Weighted clusters for the spin-1/2 Heisenberg model in a field on the frustrated bilayer triangular lattice, J = (1, 1, 1), h = 2

Spins 1/2 sit on the infinite frustrated bilayer triangular lattice. Its 2D cell has two sites (A1, A2), and A1(1,0) is A1 shifted by (1,0) cells. Each cell's 13 bonds form three symmetry classes:
class 1, J₁ = 1: A1–A1(1,0), A1–A1(0,1), A1–A1(1,−1), A2–A2(1,0), A2–A2(0,1), A2–A2(1,−1) (in a layer, making separate nets)
class 2, J₂ = 1: A1–A2 (rungs, making dimers)
class 3, J₃ = 1: A1–A2(1,0), A1–A2(−1,0), A1–A2(0,1), A1–A2(0,−1), A1–A2(1,−1), A1–A2(−1,1) (diagonals between the layers, making a connected net)
H = Σ J Sᵢ·Sⱼ − h Σ Sᶻᵢ counts each bond once, with h = 2 and ħ = 1. Bound the ground-state energy per site, e.

Bounds are rounded outwards (lower ones down, upper ones up), and a tiny safety margin can shift even round values. Gaps and percentages come from the printed numbers.

Let c₁, c₂, c₃ be the means of ⟨S·S⟩ over each class and m that of ⟨Sᶻ⟩ over the sites. Then e = 3c₁ + 0.5 c₂ + 3c₃ − 2m. Let each bond take the field (2/13)|J| from each end. One bond splits by its total Sᶻ, with levels −0.75, 0.25, 5/52, 21/52. Term by term, e ≥ −(13/2) × 0.75 = −4.8750.

Any state bounds e from above. These repeat a unit along the given cell vectors, perhaps with commuting or disjoint gates on top, so that interval arithmetic can evaluate them on the infinite lattice.
optimized unit | repeated by | e ≤
six unentangled spins | (1,1) (1,−2) | −0.7361
six spins with 39 commuting gates exp(−iθSᶻSᶻ), one a bond, in local axes | (1,1) (1,−2) | −0.8638
one 16-site and one 2-site cluster | (3,0) (0,3) | −0.8228
one 16-site and one 2-site cluster joined by four 4-site gates | (3,0) (0,3) | −0.8589

For Anderson's cluster bound, spread one cell's total couplings, 6 for c₁, 1 for c₂, 6 for c₃ and −4 for m, over the matching terms in a cluster, to make an operator W. Averaged over its symmetry copies, ⟨W⟩ = 2e in the ground state, so e ≥ λ/2 for its lowest eigenvalue λ. The weights can be tuned, and other terms added with weights that cancel over equivalent places, since neither changes that average. These are six of 50 clusters tried with tuned weights, each the best trade-off of bound and simplicity in its size range, except V, picked as a weaker contrast:
I, a 5-site simplex: A1, A2, A1(1,0), A2(1,0), A2(0,1)
II, A1 with six of its 13 neighbours: A1, A1(−1,0), A2, A1(0,−1), A1(−1,1), A2(0,−1), A2(−1,1)
III, a class-1 triangle with six of its 21 neighbours: A1, A1(1,0), A1(0,1), A2, A2(1,0), A2(0,1), A1(1,1), A1(1,−1), A1(−1,1)
IV, a tetrahedron with eight of its 20 neighbours: A1, A2, A1(0,1), A2(1,0), A1(1,0), A2(0,1), A1(−1,1), A2(1,−1), A1(1,−1), A2(−1,1), A1(−1,0), A2(0,−1)
V, a 6-site simplex with six of its 18 neighbours: A1, A2, A1(1,0), A1(0,1), A2(1,0), A2(0,1), A1(1,1), A1(1,−1), A1(−1,1), A2(1,1), A2(1,−1), A2(−1,1)
VI, a class-2 bond with its twelve neighbours: A1, A2, A1(1,0), A1(−1,0), A1(0,1), A1(0,−1), A2(1,0), A2(−1,0), A2(0,1), A2(0,−1), A1(1,−1), A1(−1,1), A2(1,−1), A2(−1,1)

The table has certified lower bounds on e, with the number of free weights in brackets. The gap is from a row's best bound to the best trial state's energy, relative to that energy's magnitude, 0.8638.
cluster | sites | bonds by class | equal weights | tuned weights | added pair terms | added three-site terms | gap | seconds
I | 5 | 4+2+4 | −1.5751 | −1.4526 (5) | −1.4293 (11) | −1.3751 (24) | 59% | 0.2
II | 7 | 7+3+7 | −1.7322 | −1.2342 (11) | −1.2271 (27) | −1.1628 (82) | 35% | 0.8
III | 9 | 12+3+12 | −1.1894 | −1.1667 (5) | −1.1653 (11) | −1.1534 (40) | 34% | 2
IV | 12 | 18+5+19 | −1.2253 | −1.0431 (25) | −1.0398 (83) | not run | 20% | 22
V | 12 | 18+6+18 | −1.1733 | −1.0653 (4) | −1.0647 (10) | −1.0448 (38) | 21% | 7
VI | 14 | 24+7+24 | −1.2006 | −0.9939 (4) | −0.9934 (10) | not run | 15% | 9
On VI, tuned weights close 61% of the gap from −1.2006 and added pair terms 0.15%.

Number the sites of V from 1 to 12. Each row's terms share its weight evenly.
for | terms | equal weight | mean in a ground state of that W | tuned weight
c₁ | 1–3, 1–4, 2–5, 2–6, 3–4, 5–6 | 2 | −0.178 | 2.9
c₁ | 1–8, 1–9, 2–11, 2–12, 3–7, 3–8, 4–7, 4–9, 5–10, 5–11, 6–10, 6–12 | 4 | −0.152 | 3.1
c₂ | 1–2, 3–5, 4–6 | 0.5 | 0.250 | 0.5
c₂ | 7–10, 8–11, 9–12 | 0.5 | 0.250 | 0.5
c₃ | 1–5, 1–6, 2–3, 2–4, 3–6, 4–5 | 2 | −0.178 | 2.9
c₃ | 1–11, 1–12, 2–8, 2–9, 3–10, 3–11, 4–10, 4–12, 5–7, 5–8, 6–7, 6–9 | 4 | −0.152 | 3.1
m | 1, 2, 3, 4, 5, 6 | −2 | −0.040 | −3.1
m | 7, 8, 9, 10, 11, 12 | −2 | 0.373 | −0.9
Equal weights let m be −0.040 on site 1 but 0.373 on the equivalent site 7. Tuning gives these two terms the weights −0.52 and −0.15, and both means become 0.083 in a mixture of the tuned W's lowest states. For total Sᶻ = −1, 0, 1, 2, 3, W's lowest levels are −1.9574, −2.0981, −2.1308, −2.0739, −1.8846, and no other sector goes below the least of them. With these rounded weights, interval Cholesky factorization proves W ≥ −2.1308, so e ≥ −1.0654. The table's −1.0653 comes from a separate certificate, with the weights tuned to seven decimals.

The best lower bound is the table's entry for VI with added pair terms, whose certificate isn't printed. So −0.9934 ≤ e ≤ −0.8638, which is 0.1277 to 0.2573 below the unentangled state's −0.7361. Diagonalizing 16 sites with periods (3,−2) (1,2) gives an uncertified −0.6875, which the upper bound rules out for the infinite lattice.
uncertified mean | optimum of cluster VI | best trial state | difference × coefficient in e
c₁ | −0.1527 | −0.1267 | 0.0780
c₂ | 0.2500 | 0.2500 | 0.0000
c₃ | −0.1527 | −0.1267 | 0.0780
m | 0.1011 | 0.1142 | −0.0262
The last column adds up to 0.1298, which differs from cluster VI's gap of 0.1296 owing to rounding.

Retuning cluster IV, without added terms, at other values of h gives these bounds, beside its uncertified means:
h | e ≥ | c₁ | c₂ | c₃ | m
0.5 | −0.9526 | −0.18 | 0.25 | −0.17 | 0.03
1 | −0.9730 | −0.18 | 0.25 | −0.17 | 0.05
1.5 | −1.0013 | −0.17 | 0.25 | −0.17 | 0.06
2.5 | −1.0978 | −0.15 | 0.25 | −0.15 | 0.12
3 | −1.1620 | −0.15 | 0.25 | −0.14 | 0.14
4 | −1.3287 | −0.12 | 0.25 | −0.12 | 0.19
Used as a trial state at another h, the original ground state has energy e + (−m)(h − 2), which can't be below that row's bound. Since e ≤ −0.8638, h = 4 gives m ≤ (−1.3287 + 0.8638)/(−2) ≤ 0.233 and h = 0.5 gives m ≥ (−0.9526 + 0.8638)/1.5 ≥ −0.060.